Two-electron density-matrix bounds for trioxidane (HOOOH), (8e, 8o)

The model geometry is C2, with these bond lengths in Å: O1–O2, O2–O3 1.40; O1–H1, O3–H2 0.97. Angles: O3–O2–O1 108°, H1–O1–O2 103°. Dihedral: O3–O2–O1–H1 82°. H is the Coulomb Hamiltonian of 8 electrons in the 8 natural orbitals of a ¹A CASSCF/def2-SVP solution, with 9 inner orbitals (5 a, 4 b) kept full. This finite model is defined by its integrals in double precision, and its lower bounds say nothing about the continuum.

Orbitals (C2 labels; main atomic weights):
1 (a): σ(O–H); O1/O3 2p 66%, H 1s 28%
2 (b): σ(O–H); O1/O3 2p 63%, H 1s 29%
3 (a): σ(O–O); O2 2p 54%, O1/O3 2p 43%
4 (b): σ(O–O); O1/O3 2p 55%, O2 2p 43%
5 (a): σ*(O–O); O1/O3 2p 47%, O2 2p 32%
6 (b): σ*(O–O); O2 2p 50%, O1/O3 2p 40%
7 (b): σ*(O–H); H 1s 61%, O1/O3 2p 22%
8 (a): σ*(O–H); H 1s 58%, O1/O3 2p 21%, non-valence 12%

The determinant Φ with occupations |22220000⟩ lies at −225.3528 hartree. E is H's lowest singlet eigenvalue, in millihartree (mEh) from there, and −E will be called the correlation energy. How closely does each positivity condition bound E, and what does it forbid?

Energy bounds are rounded outwards (lower ones down, upper ones up). The gaps and percentages that follow come from the printed numbers, and are rounded down where marked ≥.

⟨H⟩ is linear in the one- and two-electron density matrices (the moments), so its minimum under conditions that every state obeys is a lower bound, here certified in interval arithmetic. The minimizing moments are called the optimum. With annihilators a, occupations n = a†a and their total N, ⟨B†B⟩ ≥ 0 for any linear combination B of monomials aa (D), a†a† (Q) or a†a (G). For aaa (T1) or a†aa (T2), the three-electron terms cancel in ⟨B†B + BB†⟩ ≥ 0. The moments are spin-invariant, and obey the sum rules ⟨X(N − 8)⟩ = ⟨XS_z⟩ = 0 for X = 1 or a†a. So the 8 electrons form 10 singlet and 18 triplet pairs, as do the 8 holes. The 580 distinct moments fill blocks of these sizes.
operators | A | B
D, Q, spin 0 | 20 | 16
D, Q, spin 1 | 12 | 16
G, spin 0 | 32 | 32
G, spin 1 | 32 | 32
T1, spin 1/2 | 84 | 84
T1, spin 3/2 | 28 | 28
T2, spin 1/2 | 256 | 256
T2, spin 3/2 | 112 | 112

H couples Φ by V = 252 mEh to a function with occupations |22111100⟩ that lies Δ = 1731 above it, so those two alone reach about Δ/2 − √(V² + Δ²/4) = −36. Full CI (900 ¹A functions) gives a state Ψ with the leading weights |22220000⟩ 0.923, |22111100⟩ 0.022, |22022000⟩ 0.012, |22200200⟩ 0.0094, |11220011⟩ 0.0085, |22202000⟩ 0.0042 and occupations 1.977, 1.977, 1.944, 1.943, 0.062, 0.051, 0.023, 0.023. Ψ proves E ≤ −147.804 and is numerically exact, so a lower bound's gap to that is its own slack. Among cheaper upper bounds, CISD (81 functions) gives −140.0, CISDT (289 functions) gives −140.3 and CISDTQ (611 functions) gives −147.647.

In the ladder, Pauli caps each spin orbital at one electron. An eigenvalue is the least value of a condition's mean square over B with coefficients of norm 1, and the last column has those below −10⁻⁵ of the next two conditions, at each optimum.
conditions | E ≥ | gap | gap over −E | seconds | eigenvalues
D | −5843 | 5695.196 | 3853% | 0.3 | Q −3.0, G −12
D+Pauli | −4929 | 4781.196 | 3235% | 0.2 | Q −1.0, G −6.0
DQ | −1341 | 1193.196 | 807% | 0.2 | G −3.0, T1 −0.50
DG | −158.61 | 10.806 | 7.3% | 0.4 | Q −0.029, T1 −0.029
DQG | −155.79 | 7.986 | 5.4% | 0.4 | T1 −0.0063, T2 −0.013
DQG+T1 | −150.10 | 2.296 | 1.6% | 1.0 | T2 −0.0053
DQG+T2 | −148.272 | 0.468 | 0.32% | 6.9 | T1 −0.00001
DQG+T1+T2 | −148.268 | 0.464 | 0.31% | 8.5 | –

D alone lets orbital 1 [σ(O–H)] hold 3.50 electrons, and Pauli closes 16% of the D gap.

The D+Pauli optimum violates Q, for example on orbitals 2 [σ(O–H)] and 4 [σ(O–O)]. For B = a†₂↑a†₄↑, B†B = (1−n₂↑)(1−n₄↑) = 1 − n₂↑ − n₄↑ + n₂↑n₄↑ has the mean 0.001 in Ψ, but −0.781 in that optimum. In all, Q closes 75% of the D+Pauli gap. Imposing this inequality alone gives E ≥ −4918, or 0.3% of the gain from Q. All of Q on these 2 orbitals gives E ≥ −4887, or 1.2% of that gain.

The DQ optimum violates G, for example on orbitals 2 [σ(O–H)], 4 [σ(O–O)], 5 [σ*(O–O)] and 8 [σ*(O–H)]. Take B₁ = a†₂↑a₅↓ and B₂ = a†₈↑a₄↓.
rounded mean of | Ψ | DQ
B₁†B₁ = (1−n₂↑)n₅↓ = n₅↓ − n₂↑n₅↓ | 0.001 | −0.108
B₂†B₂ = n₄↓(1−n₈↑) = n₄↓ − n₄↓n₈↑ | 0.961 | −0.176
B₁†B₂ = a†₅↓a₂↑a†₈↑a₄↓ = a†₅↓a†₈↑a₄↓a₂↑ | −0.022 | −1.083
The last column's −0.176 for B₂ is already impossible, and the cross term makes it worse. For B = B₁ + B₂, ⟨B†B⟩ = −0.108 − 0.176 − 2×1.083 = −2.450, against 0.918 in Ψ. In all, G closes 99.3% of the DQ gap. Imposing this 2×2 block alone gains next to nothing. All of G on these 4 orbitals gains next to nothing.

The DG optimum violates Q, for example on orbitals 3 [σ(O–O)] and 5 [σ*(O–O)]. Take B₁ = a†₅↑a†₅↓ and B₂ = a†₃↑a†₃↓.
rounded mean of | Ψ | DG
B₁†B₁ = (1−n₅↑)(1−n₅↓) = 1 − n₅↑ − n₅↓ + n₅↑n₅↓ | 0.955 | 0.960
B₂†B₂ = (1−n₃↑)(1−n₃↓) = 1 − n₃↑ − n₃↓ + n₃↑n₃↓ | 0.015 | 0.016
B₁†B₂ = a₅↓a₅↑a†₃↑a†₃↓ = a†₃↑a†₃↓a₅↓a₅↑ | −0.109 | −0.139
In the last column the cross term's size exceeds the Cauchy–Schwarz limit √(0.960×0.016) = 0.124. For B = B₁ + 6B₂, ⟨B†B⟩ = 0.960 + 36×0.016 − 12×0.139 = −0.132, against 0.187 in Ψ. In all, Q closes 26% of the DG gap. Imposing this 2×2 block alone gives E ≥ −158.57, or 1.4% of the gain from Q. All of Q on these 2 orbitals gives E ≥ −158.57, or 1.4% of that gain.

The DQG optimum violates T1, for example on orbitals 4 [σ(O–O)] and 5, 6 [σ*(O–O)]. Take B₁ = a₅↓a₅↑a₄↑ and B₂ = a₆↓a₆↑a₄↑ (braces are anticommutators).
rounded mean of | Ψ | DQG
{B₁†, B₁} = n₄↑n₅↑n₅↓ + (1−n₄↑)(1−n₅↑)(1−n₅↓) = 1 − n₄↑ − n₅↑ − n₅↓ + n₄↑n₅↑ + n₄↑n₅↓ + n₅↑n₅↓ | 0.0224 | 0.0282
{B₂†, B₂} = n₄↑n₆↑n₆↓ + (1−n₄↑)(1−n₆↑)(1−n₆↓) | 0.0081 | 0.0008
{B₁†, B₂} = [n₄↑ + (1−n₄↑)]a†₅↑a†₅↓a₆↓a₆↑ = a†₅↑a†₅↓a₆↓a₆↑ | 0.0113 | 0.0117
In the last column the cross term's size exceeds the Cauchy–Schwarz limit √(0.0282×0.0008) = 0.0047. For B = B₁ − 2B₂, ⟨B†B + BB†⟩ = 0.0282 + 4×0.0008 − 4×0.0117 = −0.0154, against 0.0096 in Ψ. In all, T1 closes 71% of the DQG gap. Imposing this 2×2 block alone gives E ≥ −155.66, or 2.3% of the gain from T1. All of T1 on these 3 orbitals gives E ≥ −155.61, or 3.2% of that gain.

The DQG optimum violates T2, for example on orbitals 3, 4 [σ(O–O)] and 6 [σ*(O–O)]. Take B₁ = a†₄↓a₆↑a₃↑ and B₂ = a†₃↓a₆↑a₄↑.
rounded mean of | Ψ | DQG
{B₁†, B₁} = n₃↑(1−n₄↓)n₆↑ + (1−n₃↑)n₄↓(1−n₆↑) = n₄↓ − n₃↑n₄↓ + n₃↑n₆↑ − n₄↓n₆↑ | 0.0225 | 0.0293
{B₂†, B₂} = (1−n₃↓)n₄↑n₆↑ + n₃↓(1−n₄↑)(1−n₆↑) | 0.0082 | 0.0003
{B₁†, B₂} = −[n₆↑ + (1−n₆↑)]a†₃↑a†₃↓a₄↓a₄↑ = −a†₃↑a†₃↓a₄↓a₄↑ | −0.0115 | −0.0111
In the last column the cross term's size exceeds the Cauchy–Schwarz limit √(0.0293×0.0003) = 0.0030. For B = B₁ + 2B₂, ⟨B†B + BB†⟩ = 0.0293 + 4×0.0003 − 4×0.0111 = −0.0139, against 0.0093 in Ψ. In all, T2 closes 94% of the DQG gap. Imposing this 2×2 block alone gives E ≥ −155.69, or 1.3% of the gain from T2. All of T2 on these 3 orbitals gives E ≥ −155.66, or 1.7% of that gain.

T2 closes 80% of the DQG+T1 gap. Its eigenvalue −0.0053 at that optimum belongs to B = 0.32 a†₇↑a₈↑a₂↑ + 0.30 a†₈↑a₇↑a₂↑ − 0.29 a†₂↓a₂↑a₁↓ + 0.28 a†₁↓a₂↓a₂↑ + 0.27 a†₇↓a₈↓a₂↑ + …

The optima's moments, here and above, are uncertified. In this selection, n with no arrow counts both spins, and S is an orbital's spin.
rounded mean of | Ψ | DQG+T1+T2 | DQG+T1 | DQG | DQ
n₁, n₂ | 1.977 | 1.977 | 1.976 | 1.975 | 1.000
n₃ | 1.944 | 1.944 | 1.942 | 1.937 | 1.000
n₄ | 1.943 | 1.942 | 1.941 | 1.942 | 1.000
n₅ | 0.062 | 0.062 | 0.064 | 0.064 | 1.000
n₆ | 0.051 | 0.052 | 0.053 | 0.058 | 1.000
n₇ | 0.023 | 0.023 | 0.024 | 0.025 | 1.000
n₈ | 0.023 | 0.023 | 0.023 | 0.025 | 1.000
a†₅↑a†₅↓a₃↓a₃↑ | −0.109 | −0.110 | −0.113 | −0.133 | 0.051
a†₆↑a†₆↓a₄↓a₄↑ | −0.098 | −0.099 | −0.102 | −0.123 | 0.037
a†₅↑a†₅↓a₄↓a₄↑ | −0.065 | −0.064 | −0.064 | −0.056 | −0.050
S₅·S₆ | −0.016 | −0.016 | −0.017 | −0.014 | 0.120
S₃·S₄ | −0.016 | −0.016 | −0.016 | −0.013 | 0.028

So −148.268 ≤ E ≤ −147.804. CISD provably holds at least 140.0/155.79 ≥ 89.8% of the correlation energy by DQG, and 140.0/148.268 ≥ 94.4% by DQG+T1+T2.